Magnetization curves of an Ising model on the honeycomb lattice, with J₁, J₂, J₃ and J₅

The infinite honeycomb lattice consists of the integer points (x, y) with x − y not divisible by 3, with metric R² = x² + xy + y². Each site has a spin σ = ±1, and H = Σ J σᵢσⱼ, counting each pair once, with couplings labelled by symmetry class.

class | R² | example | pairs per site
1 | 1 | (1,0) to (0,1) | 3/2
2 | 3 | (2,0) to (0,1) | 3
3 | 4 | (−1,0) to (1,0) | 3/2
5 | 9 | (−2,0) to (1,0) | 3

Bound the least energy per site E₀ at each magnetization M from 0 to 1, for (J₁, J₂, J₃, J₅) = (−5, 1, 1, 1), (3, 1, −1, 1), (2, 1, −1, 1), (6, 2, −1, −1), (2, 1, 1, −1), (10, 3, −3, −4), (8, 5, 9, 1) and (4, −1, 1, 1).

With spatial averages M = ⟨σ⟩ and C = ⟨σᵢσⱼ⟩, the energy per site is E = (3/2)J₁C₁ + 3J₂C₂ + (3/2)J₃C₃ + 3J₅C₅. An inequality that holds in every state of a small cluster can be averaged over all the cluster's symmetry images. That makes it a linear constraint on these moments in any configuration, periodic or not. Below, a, b, c, … are the values on a cluster's sites, in order, and brackets give the classes of their pairs. Coexisting domains of two structures attain the chord between their points (M, E). Kanamori's method proves a chord to be E₀ by writing E minus the chord as a sum of nonnegative terms.

For (−5, 1, 1, 1), E = −(15/2)C₁ + 3C₂ + (3/2)C₃ + 3C₅. A search of periodic cells suggests these structures, with moments (M, C₁, C₂, C₃, C₅):
I: σ = −1 only where x − y ≡ 1, 2 mod 6 (4-site cell); (0, 1/3, −1/3, −1, −1/3); E = −6
II: σ = −1 only where x − y ≡ 1, 2 mod 9 (6-site cell); (1/3, 5/9, 1/9, −1/3, −1/3); E = −16/3
III: σ = +1 everywhere; (1, 1, 1, 1, 1); E = 0

On the pair a (−1,0), b (1,0) [in class 3], L₁ = ⟨(1−a)(1−b)⟩ = 1 − 2M + C₃ ≥ 0.
On the triangle a (1,0), b (2,0), c (0,1) [ab, ac in class 1; bc in 2], ⟨(b+c−a)²⟩ = 3 − 4C₁ + 2C₂ ≥ 1, as the sum is odd, so L₂ = 1 − 2C₁ + C₂ ≥ 0.
On (−1,0), (1,0), (0,1) [bc in 1; ac in 2; ab in 3], (a+b−c)² ≥ 1 gives L₃ = 1 − C₁ − C₂ + C₃ ≥ 0.
On (0,1), (3,1), (0,4) [all pairs in class 5], (a+b+c)² ≥ 1 gives L₄ = 1 + 3C₅ ≥ 0.
Chord I–II is exact, as E − (2M − 6) = L₁ + (7/2)L₂ + (1/2)L₃ + L₄ ≥ 0.
On (−2,0), (1,0) [in class 5], L₅ = ⟨(1−a)(1−b)⟩ = 1 − 2M + C₅ ≥ 0.
Chord II–III is exact, as E − (8M − 8) = L₁ + (7/2)L₂ + (1/2)L₃ + 3L₅ ≥ 0.

So in a field, with energy E − hM, M = 0 for 0 < h < 2, M = 1/3 for 2 < h < 8 and M = 1 for h > 8. A linear program at fixed M also bounds E₀, starting from the range that the one-site moment leaves each term alone (Fréchet's inequalities). The table gives its bound at the M of I and II as larger clusters are admitted, and the worst gap there, relative to the 6 by which I beats a random arrangement with the same M, which has E = 0.

M | 0 | 1/3 | gap
each term alone (Fréchet) | −15 | −10 | 150%
plus L on ≤ 3 sites | −6 | −16/3 | 0

For (3, 1, −1, 1), E = (9/2)C₁ + 3C₂ − (3/2)C₃ + 3C₅. The candidates are:
IV: σ = −1 only where x + y ≡ 0 mod 2 (4-site cell); (0, −1/3, −1/3, 1, −1/3); E = −5
V: σ = −1 only at (0,−1), (5,0), (0,1), (2,1), (1,3), (1,5), with periods (3,3), (−3,6) (18-site 3×3 cell); (1/3, −1/3, 1/9, 5/9, −1/3); E = −3
VI: σ = −1 only at (0,1), (2,1), with periods (2,2), (−2,4) (8-site 2×2 cell); (1/2, 0, 0, 1, 0); E = −3/2
III: M = 1, E = 9

On the sites of L₃, (b+c−a)² ≥ 1 gives L₆ = 1 + C₁ − C₂ − C₃ ≥ 0.
On the centred triangle a (−1,0), b (2,0), c (0,1), d (−1,3) [ac, bc, cd in 2; ab, ad, bd in 5], ⟨(a+b+c+d−1)²⟩ = 5 − 8M + 6C₂ + 6C₅ ≥ 1, so L₇ = 2 − 4M + 3C₂ + 3C₅ ≥ 0.
On the centred triangle a (1,−1), b (1,0), c (2,0), d (0,1) [ab, bc, bd in 1; ac, ad, cd in 2], ⟨(a+b+c+d−1)²⟩ = 5 − 8M + 6C₁ + 6C₂ ≥ 1, so L₈ = 2 − 4M + 3C₁ + 3C₂ ≥ 0.
Chord IV–V is exact, as E − (6M − 5) = (1/2)L₄ + (3/2)L₆ + (1/2)L₇ + L₈ ≥ 0.
Chord V–VI is exact, as E − (9M − 6) = (3/2)L₅ + (3/2)L₆ + (1/2)L₇ + L₈ ≥ 0.
On (2,0), (0,1) [in class 2], L₉ = ⟨(1−a)(1−b)⟩ = 1 − 2M + C₂ ≥ 0.
On (1,0), (0,1) [in class 1], L₁₀ = ⟨(1−a)(1−b)⟩ = 1 − 2M + C₁ ≥ 0.
Chord VI–III is exact, as E − (21M − 12) = 3L₅ + (3/2)L₆ + (9/2)L₉ + 3L₁₀ ≥ 0.
So M = 0 for 0 < h < 6, M = 1/3 for 6 < h < 9, M = 1/2 for 9 < h < 21 and M = 1 for h > 21. At M = 0 the linear program's bound, with Fréchet's inequalities always kept, drops from −5 to −6 without L₄, −6 without L₆ and −8 without L₈. No other single L matters there.

For (2, 1, −1, 1), E = 3C₁ + 3C₂ − (3/2)C₃ + 3C₅. The candidates are:
IV: M = 0, E = −9/2
VI: M = 1/2, E = −3/2
III: M = 1, E = 15/2

Chord IV–VI is exact, as E − (6M − 9/2) = (3/2)L₆ + L₇ + (1/2)L₈ ≥ 0.
Chord VI–III is exact, as E − (18M − 21/2) = 3L₅ + (3/2)L₆ + (9/2)L₉ + (3/2)L₁₀ ≥ 0.
So M = 0 for 0 < h < 6, M = 1/2 for 6 < h < 18 and M = 1 for h > 18. At M = 0 the linear program's bound drops from −9/2 to −13/2 without L₈. No other single L matters there.

For (6, 2, −1, −1), E = 9C₁ + 6C₂ − (3/2)C₃ − 3C₅. The candidates are:
VII: σ = −1 only where 4x − y ≡ 1, 2, 4, 11 mod 12 (8-site cell); (0, −1/3, −1/3, 1/3, 1/3); E = −13/2
VIII: σ = −1 only where x ≡ 0 mod 3 (6-site √3×√3 cell); (1/3, 1/9, −1/3, 1/9, 1); E = −25/6
IX: σ = −1 only where 4x − y ≡ 1, 11 mod 12 (8-site cell); (1/2, 0, 0, 2/3, 1/3); E = −2
X: σ = −1 only at (1,0), with periods (3,0), (0,3) (6-site √3×√3 cell); (2/3, 1/3, 1/3, 1/3, 1); E = 3/2
III: M = 1, E = 21/2

On (−1,0), (1,0), (2,0) [bc in 1; ab in 3; ac in 5], (b+c−a)² ≥ 1 gives L₁₁ = 1 + C₁ − C₃ − C₅ ≥ 0.
On the regular hexagon a (1,0), b (2,0), c (0,1), d (2,1), e (0,2), f (1,2) [ab, ac, bd, ce, df, ef in 1; ad, ae, bc, bf, cf, de in 2; af, be, cd in 3], ⟨(a+b+c+d+e+f−1)²⟩ = 7 − 12M + 12C₁ + 12C₂ + 6C₃ ≥ 1, so L₁₂ = 1 − 2M + 2C₁ + 2C₂ + C₃ ≥ 0.
Chord VII–VIII is exact, as E − (7M − 13/2) = L₈ + 3L₁₁ + (3/2)L₁₂ ≥ 0.
On the sites of L₁₂, ⟨(a+b+c+d+e+f−3)²⟩ = 15 − 36M + 12C₁ + 12C₂ + 6C₃ ≥ 1, so L₁₃ = 7 − 18M + 6C₁ + 6C₂ + 3C₃ ≥ 0.
Chord VIII–IX is exact, as E − (13M − 17/2) = L₈ + 3L₁₁ + (1/2)L₁₃ ≥ 0.
Chord IX–X is exact, as E − (21M − 25/2) = 3L₉ + 3L₁₀ + 3L₁₁ + (1/2)L₁₃ ≥ 0.
Chord X–III is exact, as E − (27M − 33/2) = 6L₉ + (15/2)L₁₀ + (3/2)L₁₁ + (3/2)(1 − C₅) ≥ 0.
So M = 0 for 0 < h < 7, M = 1/3 for 7 < h < 13, M = 1/2 for 13 < h < 21, M = 2/3 for 21 < h < 27 and M = 1 for h > 27. At M = 0 the linear program's bound drops from −13/2 to −43/6 without L₈, −19/2 without L₁₁ and −17/2 without L₁₂. No other single L matters there.

For (2, 1, 1, −1), E = 3C₁ + 3C₂ + (3/2)C₃ − 3C₅. The candidates are:
XI: σ = −1 only where x − y ≡ 2 mod 3 (2-site cell); (0, −1, 1, −1, 1); E = −9/2
XII: σ = −1 only at (1,0), (0,2), with periods (3,0), (0,3) (6-site √3×√3 cell); (1/3, −1/3, 1/3, −1/3, 1); E = −7/2
X: M = 2/3, E = −1/2
III: M = 1, E = 9/2

Chord XI–XII is exact, as E − (3M − 9/2) = (3/2)L₁₂ + 3(1 − C₅) ≥ 0.
Chord XII–X is exact, as E − (9M − 13/2) = (1/2)L₁₃ + 3(1 − C₅) ≥ 0.
Chord X–III is exact, as E − (15M − 21/2) = (3/2)L₁ + 3L₉ + 3L₁₀ + 3(1 − C₅) ≥ 0.
So M = 0 for 0 < h < 3, M = 1/3 for 3 < h < 9, M = 2/3 for 9 < h < 15 and M = 1 for h > 15. At M = 0 the linear program's bound drops from −9/2 to −13/2 without L₁₂. No other single L matters there.

For (10, 3, −3, −4), E = 15C₁ + 9C₂ − (9/2)C₃ − 12C₅. The candidates are:
XIII: σ = −1 only at (1,0), (2,0), (0,1), with periods (3,0), (0,3) (6-site √3×√3 cell); (0, −1/9, −1/3, −1/9, 1); E = −97/6
VIII: M = 1/3, E = −83/6
X: M = 2/3, E = −11/2
III: M = 1, E = 15/2

On (2,0), (0,1), (1,2) [all pairs in class 2], (a+b+c)² ≥ 1 gives L₁₄ = 1 + 3C₂ ≥ 0.
Chord XIII–VIII is exact, as E − (7M − 97/6) = 8L₁₁ + (7/2)L₁₂ + (2/3)L₁₄ + 4(1 − C₅) ≥ 0.
Chord VIII–X is exact, as E − (25M − 133/6) = 2L₉ + 8L₁₁ + (7/6)L₁₃ + 4(1 − C₅) ≥ 0.
Chord X–III is exact, as E − (39M − 63/2) = 9L₉ + (21/2)L₁₀ + (9/2)L₁₁ + (15/2)(1 − C₅) ≥ 0.
So M = 0 for 0 < h < 7, M = 1/3 for 7 < h < 25, M = 2/3 for 25 < h < 39 and M = 1 for h > 39. At M = 0 the linear program's bound drops from −97/6 to −49/2 without L₁₁, −39/2 without L₁₂ and −237/14 without L₁₄. No other single L matters there.

For (8, 5, 9, 1), E = 12C₁ + 15C₂ + (27/2)C₃ + 3C₅. The candidates are:
I: M = 0, E = −31/2
XIV: σ = −1 only where 4x − y ≡ 1, 2, 8, 13 mod 18 (12-site cell); (1/3, 1/9, −1/9, −1/3, −1/9); E = −31/6
XV: σ = −1 only at (0,1), (1,3), with periods (2,2), (−2,4) (8-site 2×2 cell); (1/2, 1/3, 0, 0, 0); E = 4
XVI: σ = −1 only where 4x − y ≡ 1, 8 mod 18 (12-site cell); (2/3, 1/3, 1/3, 1/3, 1/3); E = 29/2
III: M = 1, E = 87/2

Chord I–XIV is exact, as E − (31M − 31/2) = (15/2)L₁ + L₇ + 6L₁₂ ≥ 0.
Chord XIV–XV is exact, as E − (55M − 47/2) = (15/2)L₁ + L₇ + 2L₁₃ ≥ 0.
Chord XV–XVI is exact, as E − (63M − 55/2) = (15/2)L₁ + 3L₅ + 3L₉ + 2L₁₃ ≥ 0.
Chord XVI–III is exact, as E − (87M − 87/2) = (27/2)L₁ + 3L₅ + 15L₉ + 12L₁₀ ≥ 0.
So M = 0 for 0 < h < 31, M = 1/3 for 31 < h < 55, M = 1/2 for 55 < h < 63, M = 2/3 for 63 < h < 87 and M = 1 for h > 87. At M = 0 the linear program's bound drops from −31/2 to −47/2 without L₁₂. No other single L matters there.

For (4, −1, 1, 1), E = 6C₁ − 3C₂ + (3/2)C₃ + 3C₅. The candidates are:
XI: M = 0, E = −15/2
XVII: σ = −1 only where x − y ≡ 1, 4, 8, 11 mod 15 (10-site cell); (1/5, −3/5, 7/15, −1/3, −1/15); E = −57/10
XVIII: σ = −1 only where x − y ≡ 1, 4, 11, 14 mod 18 (12-site cell); (1/3, −1/3, 5/9, −1/3, 1/9); E = −23/6
III: M = 1, E = 15/2

On (−1,0), (2,0), (0,1) [ac, bc in 2; ab in 5], (a+b−c)² ≥ 1 gives L₁₅ = 1 − 2C₂ + C₅ ≥ 0.
Chord XI–XVII is exact, as E − (9M − 15/2) = 3L₁₀ + (3/2)L₁₂ + 3L₁₅ ≥ 0.
On a (0,−1), b (−2,0), c (1,0), d (0,1), e (2,1), f (−3,2), g (0,2), k (−2,3), add these lines, whose means follow the arrows:
  −4(a + d + e + k) → −16M
  −3(ab + fk) − 6(ac + cg + gk) → −24C₂
  4(ad + de + dk) → 12C₃
  6(ag + ck) + 3(af + bc + bk + fg) → 24C₅
  4(ae + ek) − 2ak − 3(bg + cf) → 0, in a further class 6, with R² = 12
Over 2⁸ states the least sum is −20, so L₁₆ = 5 − 4M − 6C₂ + 3C₃ + 6C₅ ≥ 0.
Chord XVII–XVIII is exact, as E − (14M − 17/2) = 6L₁₀ + (1/2)L₁₆ ≥ 0.
On the sites of L₇, ⟨(a+b−c+d−1)²⟩ = 5 − 4M − 6C₂ + 6C₅ ≥ 1, so L₁₇ = 2 − 2M − 3C₂ + 3C₅ ≥ 0.
Chord XVIII–III is exact, as E − (17M − 19/2) = (3/2)L₁ + 6L₁₀ + L₁₇ ≥ 0.
So M = 0 for 0 < h < 9, M = 1/5 for 9 < h < 14, M = 1/3 for 14 < h < 17 and M = 1 for h > 17. At M = 0 the linear program's bound drops from −15/2 to −17/2 without L₁₂ and −17/2 without L₁₅. No other single L matters there.

The searches whose results were kept took 0.3 s, with candidate clusters and inequalities already listed.